Adsorbed layer on the honeycomb lattice, with a hard core and V₃

The infinite honeycomb lattice consists of the integer points (x, y) with x − y not divisible by 3, with metric R² = x² + xy + y². Each site has an occupation n = 0 or 1, and H = Σ V nᵢnⱼ, counting each pair once, with couplings labelled by symmetry class. No two particles may form a pair of class 1. The particles model adatoms on the threefold hollows of a close-packed layer, ignoring any lower symmetry of the substrate.

class | R² | example | pairs per site
1 | 1 | (1,0) to (0,1) | 3/2
3 | 4 | (−1,0) to (1,0) | 3/2

Bound the least energy per site E₀ at each coverage θ from 0 to close packing, for V₃ = −1.

With spatial averages θ = ⟨n⟩ and P = ⟨nᵢnⱼ⟩, the energy per site is E = (3/2)V₃P₃. An inequality that holds in every state of a small cluster can be averaged over all the cluster's symmetry images. That makes it a linear constraint on these moments in any configuration, periodic or not. Below, a, b, c, … are the values on a cluster's sites, in order, and brackets give the classes of their pairs. Coexisting domains of two structures attain the chord between their points (θ, E). Kanamori's method proves a chord to be E₀ by writing E minus the chord as a sum of nonnegative terms.

For V₃ = −1, E = −(3/2)P₃. A search of periodic cells suggests these structures, with moments (θ, P₃):
I: the empty lattice; (0, 0); E = 0
II: particles only at (0,1), (2,1), with periods (2,2), (−2,4) (8-site 2×2 cell); (1/4, 1/4); E = −3/8
III: particles only at (0,−1), (5,0), (0,1), (2,1), (1,3), (1,5), with periods (3,3), (−3,6) (18-site 3×3 cell); (1/3, 2/9); E = −1/3
IV: particles only at (2,−2), (0,−1), (−2,0), (2,0), (4,0), (0,1), (5,1), (−2,2), (1,2), (3,2), (−1,3), (0,4), with periods (4,4), (−4,8) (32-site 4×4 cell); (3/8, 3/16); E = −9/32
V: particles only at (1,−3), (2,−2), (−3,−1), (0,−1), (4,−1), (−2,0), (2,0), (5,0), (−4,1), (0,1), (3,1), (6,1), (−2,2), (4,2), (−1,3), (1,3), (5,3), (2,4), (0,5), (1,6), with periods (8,−4), (2,8) (48-site cell); (5/12, 5/36); E = −5/24
VI: particles only where x − y ≡ 1 mod 3 (2-site cell); (1/2, 0); E = 0

On the pair a (−1,0), b (1,0) [in class 3], L₁ = ⟨b(1−a)⟩ = θ − P₃ ≥ 0.
Chord I–II is exact, as E + (3/2)θ = (3/2)L₁ ≥ 0.
On the 5-site cluster a (1,0), b (2,0), c (−1,1), d (0,1), e (0,2) [ab, ad, cd, de excluded; ac, bd, ce in a further class 2, with R² = 3; be in 3], L₂ = ⟨2b(1−d)(1−e) + ace + (1−a)(1−c)(1−d)(1−e) + e(1−a)(1−b)⟩ = 1 − θ − 3P₃ ≥ 0.
Chord II–III is exact, as E − ((1/2)θ − 1/2) = (1/2)L₂ ≥ 0.
On the centred triangle a (−1,0), b (2,0), c (0,1), d (−1,3) [ac, bc, cd in 2; ab, ad, bd in a further class 5, with R² = 9], the integer N = a+b−c+d has ⟨N⟩ = 2θ and ⟨N²⟩ = 4θ − 6P₂ + 6P₅, so N(N−1) ≥ 0 gives θ − 3P₂ + 3P₅ ≥ 0. On a (1,−1), b (−1,0), c (1,0), d (2,0), e (0,1) [ac, cd, ce excluded; ab, ad, ae, be, de in 2; bc in 3; bd in 5], N = a−b+2c+d+e has ⟨N⟩ = 4θ and ⟨N²⟩ = 8θ − 4P₃ + 2P₂ − 2P₅, so (N−1)(N−2) ≥ 0 gives 1 − 2θ − 2P₃ + P₂ − P₅ ≥ 0. Adding these two with weights 1 and 3 cancels P₂ and P₅ and leaves L₃ = 3 − 5θ − 6P₃ ≥ 0.
Chord III–IV is exact, as E − ((5/4)θ − 3/4) = (1/4)L₃ ≥ 0.
On a (0,−2), b (2,−2), c (0,−1), d (1,−1), e (3,−1), f (−1,0), g (1,0), k (2,0), l (−1,1), m (0,1), o (2,1), p (−2,2), r (0,2), add these lines, whose means follow the arrows:
  −(c + l) − 2(a + d + m + p) − 4g − 8k → −22θ
  −(bk + kr) − 2(de + mo) − 4(cm + dl) − 6fg → −20P₃
  3(dk + km) + 2(ad + mp) + bc + eg + go + lr − (be + or) − 2(cg + cl + df + dm + fm + gl) → 0, in class 2
  2ap − (co + el) → 0, in a further class 6, with R² = 12
  2(ef + fo) − 2(ae + op) → 0, in a further class 7, with R² = 13
Over 708 allowed states the least sum is −12, so L₄ = 6 − 11θ − 10P₃ ≥ 0.
On a (2,−3), b (0,−2), c (2,−2), d (0,−1), e (1,−1), f (3,−1), g (4,−1), k (1,0), l (2,0), m (−1,1), o (0,1), p (2,1), r (3,1), s (−2,2), t (0,2), u (−1,3), add:
  −(a + b + g + r + s + u) − 6(e + l + o) − 14k → −38θ
  −(ad + bc + fr + gp + mu + st) − 4(cl + do + ef + em + lt + op) → −30P₃
  2(cd + ck + dk + fk + fp + km + kp + kt + mt) + ae + be + gl + lr + os + ou − 2(ab + gr + su) − 6(cf + dm + pt) → 0, in class 2
  2(ag + bs + ru) − 2(ct + dp + fm) → 0, in class 6
Over 2,926 allowed states the least sum is −20, so L₅ = 10 − 19θ − 15P₃ ≥ 0.
Chord IV–V is not proved: E − ((7/4)θ − 47/50) = (9/100)L₄ + (1/25)L₅ ≥ 0 falls 1/400 short, at moments (2/5, 4/25) for which no structure was found.
On a (1,0), b (2,0), c (0,1), d (1,2) [ab, ac excluded; bc, bd, cd in 2; ad in 3], N = 3a+2b+2c−d has ⟨N⟩ = 6θ and ⟨N²⟩ = 18θ − 6P₃, so (N−2)(N−3) ≥ 0 gives L₆ = 1 − 2θ − P₃ ≥ 0.
Chord V–VI is not proved: E − ((5/2)θ − 14/11) = (1/22)L₅ + (9/11)L₆ ≥ 0 falls 1/44 short, at moments (5/11, 1/11) for which no structure was found.
Also 1/2 − θ = (1/2)L₆ + (1/2)P₃, so VI is close-packed.

So at chemical potential μ the ground state has θ = 1/4 for −3/2 < μ < 1/2 and θ = 1/3 for 1/2 < μ < 5/4. This leaves out the structures next to an unproved chord. A linear program at fixed θ also bounds E₀, starting from the range that the one-site moment leaves each term alone (Fréchet's inequalities). The table gives its bound at the θ of II, III, IV, V and VI as larger clusters are admitted, and the worst gap there, relative to |E| = 3/8 of II.

θ | 1/4 | 1/3 | 3/8 | 5/12 | 1/2 | gap
each term alone (Fréchet) | −3/8 | −1/2 | −9/16 | −5/8 | −3/4 | 200%
plus L on ≤ 4 sites | −3/8 | −1/2 | −3/8 | −1/4 | 0 | 44%
plus L on ≤ 5 sites | −3/8 | −1/3 | −9/32 | −11/48 | 0 | 5.6%
plus L on ≤ 13 sites | −3/8 | −1/3 | −9/32 | −17/80 | 0 | 1.1%
plus L on ≤ 16 sites | −3/8 | −1/3 | −9/32 | −5/24 | 0 | 0

The searches whose results were kept took 1 s.